Two-sided bounds on the ionization energies of trans-azomethane

trans-Azomethane, C₂H₆N₂, has the SMILES C/N=N/C, whose order numbers its heavy atoms. The conformer taken has these (x, y, z) in Å and their images under x → −x and (y, z) → (−y, −z): C1 (0, 0.10, −1.80), N2 (0, −0.45, −0.43), H on C1 (−0.89, 0.73, −1.96), H on C1 (0, −0.73, −2.51). Ĥ is the Coulomb Hamiltonian of 24 electrons (8 more are frozen) in 14 orbitals: 3ag² 3bu² 4ag² 4bu² 5bu² 5ag² 1au² 1bg² 6ag² 6bu² 2au² 7ag² of Hartree–Fock (RHF) in cc-pVDZ, and the lowest 2 of the 10 virtual combinations closest to the STO-3G space. Its rounded integrals define a finite-basis problem, not the continuum one. Energies are in eV, with totals counted from E(RHF) = −188.077 Eh. The Fock levels are 3ag −36.75, 3bu −28.63, 4ag −25.26 (35% on H), 4bu −21.07, 5bu −17.44, 5ag −17.38, 1au −16.75 (28% on H), 1bg −15.47 (45% on H), 6ag −14.61 (38% on H), 6bu −14.10 (35% on H), 2au −11.87, 7ag −10.12, 2bg 5.69 and 7bu 14.59. Percentages are uncertified weights of orbitals on atoms (all H together) and, below, of vectors in excitations i → a of the RHF determinant (only the largest are listed).

ψ is the lowest of 857 ¹Ag states (in C₂h). Bound the vertical ionization energies I₁ ≤ I₂ ≤ …, counted within each symmetry, to ²Ag, ²Au and ²Bu states of C₂H₆N₂⁺ in the same orbitals, with trial spaces of up to n + 1 holes and n particles (1h, 2h1p, …) and sharp floors under higher levels. Bounds are rounded outwards. Widths are taken from the printed bounds; other table entries, intermediate steps and diagnostics use unrounded values.

As exceptions, the intervals for I + ε and comparisons between bounds come from the printed numbers. In the tables, the Ritz value θ₁ is an upper bound, and so is rounded up.

A converged Temple bound fixes ψ's energy at −1.3882. Counted from there, Ritz values θ_j are upper bounds on I_j. Let W be the Gram matrix of their residuals, with W₁₁ = σ₁². Let β_m be level m + 1, rounded down after an untimed diagonalization and proved by a Cholesky factorization, so that I_(m+1) ≥ β_m. If θ_m < β_m, the eigenvalues of the m×m matrix θ_j δ_jk − W_jk/√((β_m − θ_j)(β_m − θ_k)) are lower bounds on I₁ to I_m (Lehmann; Temple for m = 1).

²Ag has 4825 states, beginning with 91% 7ag hole, 92% 6ag hole, 89% 5ag hole and 84% 1bg 7ag → 2bg, and β₁ = 13.97, β₂ = 16.43 and β₃ = 18.91. The bare 7ag hole has θ = 10.124 + 1.388, and 45% of its variance is from 2h1p terms; its largest part is 12% 2au² 7ag → 2bg². At 3h2p, θ₁ = 9.091, θ₂ = 14.023, W₁₁ = 2.931, W₂₂ = 2.837 and |W₁₂| = 0.2834. Temple gives I₁ ≥ 9.091 − 2.931/(13.97 − 9.091) ≈ 8.49. For m = 2 the diagonal is 9.091 − 2.931/7.339 = 8.69 and 14.023 − 2.837/2.407 = 12.84, and the coupling 0.2834/√(7.339×2.407) = 0.0674, so I₁ ≥ 8.69 and I₂ ≥ 12.84.
space | size | ms | θ₁ | σ₁ | I₁ ≥ (m = 1) | I₁ ≥ (m = 2) | I₁ ≥ (m = 3) | I₂ without β₁ | I₃ without β₂
1h | 5 | 53 | 11.52 | 8.69 | −19.22 | −122 | −457 | [−3.85, 16.00] | [1.43, 18.77]
2h1p | 75 | 53 | 10.03 | 5.66 | 1.92 | −16.79 | −10.26 | [5.04, 15.22] | [6.47, 17.59]
3h2p | 701 | 100 | 9.10 | 1.71 | 8.49 | 8.69 | 8.78 | [13.44, 14.03] | [15.19, 16.49]
4h3p | 2626 | 3800 | 9.056 | 0.753 | 8.939 | 8.978 | 8.997 | [13.82, 13.99] | [16.15, 16.45]
At 4h3p, m = 3 is 2.0 times as tight as Temple. At 2h1p, m = 2 is 3.3 times looser than Temple.

²Au has 4730 states, beginning with 94% 2au hole, 89% 1au hole, 82% 6bu 7ag → 2bg and 78% 6bu 7ag → 2bg, and β₁ = 16.21, β₂ = 16.76 and β₃ = 18.20. The bare 2au hole has θ = 11.873 + 1.388, and 39% of its variance is from 2h1p terms; its largest part is 8.7% 1au 2au² → 2bg². At 2h1p, Temple gives I₁ ≥ 12.583 − 5.302²/(16.21 − 12.583) ≈ 4.83.
space | size | ms | θ₁ | σ₁ | I₁ ≥ (m = 1) | I₁ ≥ (m = 2) | I₁ ≥ (m = 3) | I₂ without β₁
1h | 2 | 38 | 13.27 | 6.86 | −2.70 | – | – | ≤ 18.15
2h1p | 72 | 54 | 12.59 | 5.30 | 4.83 | – | −46.42 | [−22.69, 17.30]
3h2p | 699 | 99 | 11.89 | 1.28 | 11.50 | 10.67 | 8.01 | [11.63, 16.27]
4h3p | 2624 | 1800 | 11.868 | 0.650 | 11.769 | 11.768 | 11.798 | [15.86, 16.23]
At 4h3p, m = 3 is 1.4 times as tight as Temple. At 3h2p, m = 3 is 9.9 times looser than Temple.

²Bu has 4825 states, beginning with 78% 6bu hole, 76% 2au 7ag → 2bg, 60% 5bu hole and 42% 2au 7ag → 2bg, and β₁ = 15.17, β₂ = 16.04 and β₃ = 18.02. The bare 6bu hole has θ = 14.098 + 1.388, and 33% of its variance is from 2h1p terms; its largest part is 14% 6bu 2au² → 2bg². At 3h2p, Temple gives I₁ ≥ 12.955 − 1.906²/(15.17 − 12.955) ≈ 11.31.
space | size | ms | θ₁ | σ₁ | I₁ ≥ (m = 1) | I₁ ≥ (m = 2) | I₁ ≥ (m = 3) | I₃ without β₂
1h | 4 | 72 | 15.49 | 7.95 | – | – | – | ≤ 22.46
2h1p | 78 | 65 | 13.85 | 5.73 | −10.94 | – | −23.65 | [6.32, 17.12]
3h2p | 705 | 110 | 12.96 | 1.91 | 11.31 | 2.44 | 11.05 | [13.98, 16.14]
4h3p | 2641 | 2000 | 12.91 | 0.796 | 12.62 | 12.69 | 12.78 | [15.72, 16.05]
At 4h3p, m = 3 is 2.2 times as tight as Temple. At 3h2p, m = 2 is 6.4 times looser than Temple.

The best bounds, including those from β, compare with Koopmans' theorem (ε is the Fock level, as rounded) as follows, for the distinct tabulated levels enclosed to within 2 eV:
state | largest part | I | width/I | Koopmans' −ε | I + ε
1 ²Ag | 91% 7ag hole | [8.997, 9.056] | 0.65% | 10.12 | [−1.123, −1.064]
1 ²Au | 94% 2au hole | [11.798, 11.868] | 0.59% | 11.87 | [−0.072, −0.002]
1 ²Bu | 78% 6bu hole | [12.78, 12.91] | 1.0% | 14.10 | [−1.32, −1.19]
2 ²Ag | 92% 6ag hole | [13.97, 13.99] | 0.14% | 14.61 | [−0.64, −0.62]
3 ²Bu | 60% 5bu hole | [16.04, 16.05] | 0.062% | 17.44 | [−1.40, −1.39]
2 ²Au | 89% 1au hole | [16.21, 16.23] | 0.12% | 16.75 | [−0.54, −0.52]
3 ²Ag | 89% 5ag hole | [16.43, 16.45] | 0.12% | 17.38 | [−0.95, −0.93]

So 3 ²Bu lies at least 0.16 eV below 2 ²Au, against Koopmans' order.